Uncertainty principles compared for a three-term power-law potential in three dimensions

(a) A particle in three dimensions has H = −∇² + V with V = r²/2 − r/2 − 2/r (ħ²/2m = 1). E₀ is its lowest energy. Find which inequalities for the kinetic energy T bound E₀, and how well.
(b) As in (a), with V = r²/2 − r/2 − 4/r.

Bounds are rounded outwards (lower ones down, upper ones up). Gaps and percentages come from the rounded numbers as printed.

(a) The ground state has no node, so work among radial states. Here ∇²ψ = ψ″ + 2ψ′/r, with weight r².

The radial field r^q has divergence (q + 2)r^(q − 1), so Cauchy–Schwarz gives 4T⟨r^(2q)⟩ ≥ (q + 2)²⟨r^(q − 1)⟩². The power means ⟨r^k⟩^(1/k) grow with k.

Hardy, q = −1. T ≥ (1/4)⟨1/r²⟩, so H ≥ U = r²/2 − r/2 − 2/r + 1/(4r²), and
  r²(U + 41/10) = r⁴/2 − r³/2 + 41r²/10 − 2r + 1/4 = (r − 1/4)²[(1/2)(r − 1/4)² + 61/16] + (1/10)(r − 5/16)² ≥ 0
gives E₀ ≥ −41/10 = −4.1.

Coulomb, q = 0. With s = 1/⟨1/r⟩, T ≥ 1/s². But ⟨r⟩ ≥ s points the wrong way for −r/2, so the minimum of s²/2 − s/2 − 2/s + 1/s², about −1.034, is not shown to be a bound.

Heisenberg, q = 1. With s = √⟨r²⟩, T ≥ 9/(4s²). But ⟨1/r⟩ ≥ 1/s points the wrong way for −2/r, so the minimum of s²/2 − s/2 − 2/s + 9/(4s²), about −0.01265, is not shown to be a bound. Numerically it lies above E₀.

Sharing T. A share α holds off the attraction, as αT − 2⟨1/r⟩ ≥ −1/α by q = 0, and the rest uses q = 1, with s = √⟨r²⟩ and T ≥ 9/(4s²). The best share is near 0.77. For α = 3/4 the rest is at least F = s²/2 − s/2 + 9/(16s²), and
  s²(F − 1/2) = s⁴/2 − s³/2 − s²/2 + 9/16 = s(s − 7/6)²(s/2 + 2/3) + (3/8)(s − 98/81)² + 475/34992 ≥ 0
gives E₀ ≥ −4/3 + 1/2 = −5/6 > −0.834.

Upper bound. The mean energy of any trial state is at least E₀. The state ψ = e^(−ar) has ⟨rⁿ⁺¹⟩/⟨rⁿ⟩ = (n + 3)/(2a), and kinetic energy a². So ⟨H⟩ = a² + 3/(2a²) − 3/(4a) − 2a, which has a minimum near a = 1.38, and a = 3/2 gives E₀ ≤ 9/4 + 2/3 − 1/2 − 3 = −7/12 < −0.583.

A more flexible state does better. Take ψ = (1 + 2r)φ with φ = e^(−2r), so that ψ′/φ = −4r. Averaging over the normalized φ², ⟨rⁿ⁺¹⟩/⟨rⁿ⟩ = (n + 3)/4, so ⟨1/r⟩ = 2, ⟨r⟩ = 3/4, ⟨r²⟩ = 3/4 and ⟨r⁴⟩ = 45/32. Then
  norm = ⟨4r² + 4r + 1⟩ = 3 + 3 + 1 = 7
  kinetic = ⟨16r²⟩ = 12
  potential = ⟨2r⁴ − 3r²/2 − 17r/2 − 8 − 2/r⟩ = 45/16 − 9/8 − 51/8 − 8 − 4 = −267/16
and E₀ ≤ (12 − 267/16)/7 = −75/112 < −0.669.

So −0.834 ≤ E₀ ≤ −0.669, a gap of 9.5% of the kinetic energy (1.74). Numerically (uncertified) E₀ ≈ −0.6889. On the same scale the lower bounds −4.100 and −0.834 miss it by 196% and 8.3%, and the upper bounds −0.583 and −0.669 by 6.1% and 1.1%.

(b) Hardy, q = −1. T ≥ (1/4)⟨1/r²⟩, so H ≥ U = r²/2 − r/2 − 4/r + 1/(4r²), and
  r²(U + 257/16) = r⁴/2 − r³/2 + 257r²/16 − 4r + 1/4 = (1/2)(r² − r/2 + 1/16)² + (127/8)(r − 1/8)² ≥ 0
gives E₀ ≥ −257/16 > −16.063.

Coulomb, q = 0. With s = 1/⟨1/r⟩, T ≥ 1/s². But ⟨r⟩ ≥ s points the wrong way for −r/2, so the minimum of s²/2 − s/2 − 4/s + 1/s², about −4.125, is not shown to be a bound.

Heisenberg, q = 1. With s = √⟨r²⟩, T ≥ 9/(4s²). But ⟨1/r⟩ ≥ 1/s points the wrong way for −4/r, so the minimum of s²/2 − s/2 − 4/s + 9/(4s²), about −1.750, is not shown to be a bound. Numerically it lies above E₀.

Sharing T. A share α holds off the attraction, as αT − 4⟨1/r⟩ ≥ −4/α by q = 0, and the rest uses q = 1, with s = √⟨r²⟩ and T ≥ 9/(4s²). The best share is near 0.98. For α = 29/30 the rest is at least F = s²/2 − s/2 + 3/(40s²), and
  s²(F − 1/30) = s⁴/2 − s³/2 − s²/30 + 3/40 = (1/2)(s² − s/2 − 1/4)² + (5/56)(s − 7/10)² + s²/420 ≥ 0
gives E₀ ≥ −120/29 + 1/30 = −3571/870 > −4.105.

Upper bound. The state ψ = e^(−ar) has ⟨rⁿ⁺¹⟩/⟨rⁿ⟩ = (n + 3)/(2a), and kinetic energy a². So ⟨H⟩ = a² + 3/(2a²) − 3/(4a) − 4a, which has a minimum near a = 2.08, and a = 17/8 gives E₀ ≤ 289/64 + 96/289 − 6/17 − 17/2 < −4.005.

A more flexible state does better. Take ψ = (1 + 5r/8)φ with φ = e^(−5r/2), so that ψ′/φ = −25r/16 − 15/8. Averaging over the normalized φ², ⟨rⁿ⁺¹⟩/⟨rⁿ⟩ = (n + 3)/5, so ⟨1/r⟩ = 5/2, ⟨r⟩ = 3/5, ⟨r²⟩ = 12/25, ⟨r³⟩ = 12/25 and ⟨r⁴⟩ = 72/125. Then
  norm = ⟨25r²/64 + 5r/4 + 1⟩ = 3/16 + 3/4 + 1 = 31/16
  kinetic = ⟨625r²/256 + 375r/64 + 225/64⟩ = 75/64 + 225/64 + 225/64 = 525/64
  potential = ⟨25r⁴/128 + 55r³/128 − r²/8 − 33r/16 − 5 − 4/r⟩ = 9/80 + 33/160 − 3/50 − 99/80 − 5 − 10 = −12783/800
and E₀ ≤ (525/64 − 12783/800)/(31/16) = −12441/3100 < −4.013.

So −4.105 ≤ E₀ ≤ −4.013, a gap of 2.1% of the kinetic energy (4.29). Numerically (uncertified) E₀ ≈ −4.0150. On the same scale the lower bounds −16.063 and −4.105 miss it by 281% and 2.1%, and the upper bounds −4.005 and −4.013 by 0.23% and 0.047%.